TM gap above band 2 of a hexagonal photonic crystal of round rods, with plane group p31m

Light in the plane of an infinite crystal obeys −∇²E = (2πν)² εE, for the field perpendicular to the plane, where ν is 1 over the vacuum wavelength. The cell is spanned by two unit vectors 120° apart. With centres in fractional coordinates, ε = 16 in discs of radius 0.08 centred at (1/3, 2/3) and (2/3, 1/3); ε = 16 in discs of radius 0.04 centred at (0, 0.35), (0.35, 0) and (0.65, 0.65); and ε = 1 elsewhere. Bound max ν₂(k) and min ν₃(k) over the Brillouin zone.

Bounds, including that on |k|, are rounded outwards (lower ones down, upper ones up). So are the percentages that bound gap/midgap, which come from the printed bounds on ν.

Wave vectors are listed in the reciprocal basis, so exp(2πi G·r) is periodic for integers G = (h, j), and |G|² = (4/3)[h² + hj + j²]. The discs fill f = 2×π×0.08²/(√3/2) ≈ 0.04643 and 3×π×0.04²/(√3/2) ≈ 0.01741 of the cell. So ε has mean 1.958 and Fourier coefficients 15 × Σ f F S, where F = 2J₁(x)/x at x = 2π|G| × radius, and S is the mean of exp(−2πi G·r) over the centres. These are the first few, with each entry calculated from unrounded values:

G | G² | x | F | S | coefficient
(1, 0) | 4/3 | 0.58, 0.29 | 0.958, 0.990 | −0.5, −0.059 | −0.349
(1, 1) | 4 | 1.01, 0.50 | 0.879, 0.969 | 1, −0.495 − 0.856i | 0.487 − 0.217i
(2, 0) | 16/3 | 1.16, 0.58 | 0.841, 0.958 | −0.5, 0.127 | −0.261
(2, 1) | 28/3 | 1.54, 0.77 | 0.733, 0.928 | −0.5, 0.018 + 0.150i | −0.251 + 0.036i
(3, 0) | 12 | 1.74, 0.87 | 0.666, 0.908 | 1, 0.967 | 0.693
(2, 2) | 16 | 2.01, 1.01 | 0.573, 0.879 | 1, −0.476 + 0.830i | 0.290 + 0.191i
(3, 1) | 52/3 | 2.09, 1.05 | 0.544, 0.869 | −0.5, −0.149 − 0.177i | −0.223 − 0.040i

Write [g] for a function's matrix in the kept plane waves. Ritz's method, with [ε], gives upper bounds. By Cauchy–Schwarz, multiplication by a positive g is at least the operator that is [1/g]⁻¹ on those waves and 0 on the rest. Apply that to g = c − ε, with a constant c > 16. The omitted waves then decouple and see ε = c. So replacing [ε] by c − [1/g]⁻¹ gives lower bounds, so long as each omitted wave has |k + G|² ≥ cν².

For example, at k = (1/2, 0) keep the two waves with |k + G|² = 1/3, the next having 1. The better standing wave puts 0.0638 + 0.0233 of its square in the discs, so ν₁² ≤ (1/3)/(0.0871×16 + 0.9129×1), or ν₁ ≤ 0.381. For ν = 0.228, c ≈ 19.24, and the replacement's larger eigenvalue is c − 1/(0.0871×0.30864 + 0.9129×0.054825) ≈ 6.242, at most |k|²/ν² ≈ 6.412. So ν₁ ≥ 0.228 there.

Symmetry and time reversal leave 1/12 of the zone, a triangle with corners Γ = (0, 0), M = (1/2, 0) and K = (1/3, 1/3). There |k| ≤ 0.667, so c = (least omitted |G| − 0.667)²/0.76², rounded down, serves up to ν = 0.76. Where a coarse search puts the edges:

waves | next G² | c | ν₂ at Γ | ν₃ at K | time
13 | 16/3 | 4.67 | ≤ 0.586, no lower bound | ≤ 0.585, no lower bound | 6 ms
43 | 52/3 | 21.1 | [0.448, 0.531] | [0.475, 0.579] | 16 ms
121 | 48 | 67.8 | [0.5106, 0.5174] | [0.561, 0.574] | 80 ms
349 | 388/3 | 198 | [0.5155, 0.5171] | [0.5697, 0.5712] | 1.2 s

With 349 waves, the symmetry points and corners have:

k | vacuum ν² | ν₂ | ν₃
Γ | 0, 4/3 (×6) | [0.515, 0.518] | [0.707, 0.709]
M | 1/3 (×2), 1 (×2) | [0.406, 0.409] | [0.620, 0.623]
K | 4/9 (×3) | [0.400, 0.403] | [0.569, 0.572]

The quadratic form is convex in k. So on a triangle, the top Ritz value in the centre's two lowest states is greatest at a corner, and bounds ν₂ from above. Five triangles give ν₂ ≤ 0.5218:

corners | its ν there
Γ, (1/8, 0), (1/12, 1/12) | 0.5218, 0.5120, 0.5109
(1/12, 1/12), (1/4, 0), (1/6, 1/6) | 0.5130, 0.4949, 0.4869
(1/8, 0), (1/4, 0), (1/12, 1/12) | 0.5120, 0.4953, 0.5111
(1/6, 1/6), M, K | 0.5051, 0.4249, 0.4345
(1/4, 0), M, (1/6, 1/6) | 0.4965, 0.4249, 0.4973

For ν₃, take the lower-bound form, replace it by its tangent in k at the centre, and add a large penalty, of rank two, on its own two lowest states there. The least eigenvalue is then at most ν₃², and concave in k, so it's least at a corner. Five triangles give ν₃ ≥ 0.5422:

corners | its ν there
Γ, M, (1/6, 1/6) | 0.6820, 0.5451, 0.6413
(1/6, 1/6), (1/3, 1/12), (1/4, 1/4) | 0.6421, 0.6191, 0.5898
(1/4, 1/4), (1/3, 1/12), K | 0.5929, 0.6125, 0.5445
(1/3, 1/12), (5/12, 1/6), K | 0.6118, 0.5920, 0.5422
(1/3, 1/12), M, (5/12, 1/6) | 0.6188, 0.6155, 0.5892

Now bisect the worst cell repeatedly, each half keeping its parent's bound if that is better.

triangles | max ν₂ ≤ | min ν₃ ≥ | gap/midgap ≥ | time
1 + 1 | 0.5957 | 0.4926 | not proved | 0.6 s
5 + 5 | 0.5218 | 0.5422 | 3.8% | 3.5 s
20 + 20 | 0.5171 | 0.5694 | 9.6% | 10 s
20 + 80 | 0.5171 | 0.5697 | 9.6% | 27 s

So 0.5171 < ν < 0.5697 has no TM mode. Conversely ν₂ ≥ 0.5155 at Γ and ν₃ ≤ 0.5712 at K, which encloses both edges and limits the ratio to 10.3%. Before rounding, the cutoff's uncertainty in those two levels makes up nearly all of the enclosures' combined width. Those two Ritz states hold 90% and 36% of their electric energy where ε = 16.

TE modes fill this gap: band 1 runs from 0 at Γ to above 0.595 at K.

With 151 waves and other sizes:

radius | max ν₂ | min ν₃
0.065, 0.025 | [0.576, 0.589] | [0.619, 0.630]
0.075, 0.035 | [0.529, 0.539] | [0.581, 0.594]
0.085, 0.045 | [0.489, 0.499] | [0.538, 0.551]
0.095, 0.055 | [0.457, 0.466] | [0.495, 0.506]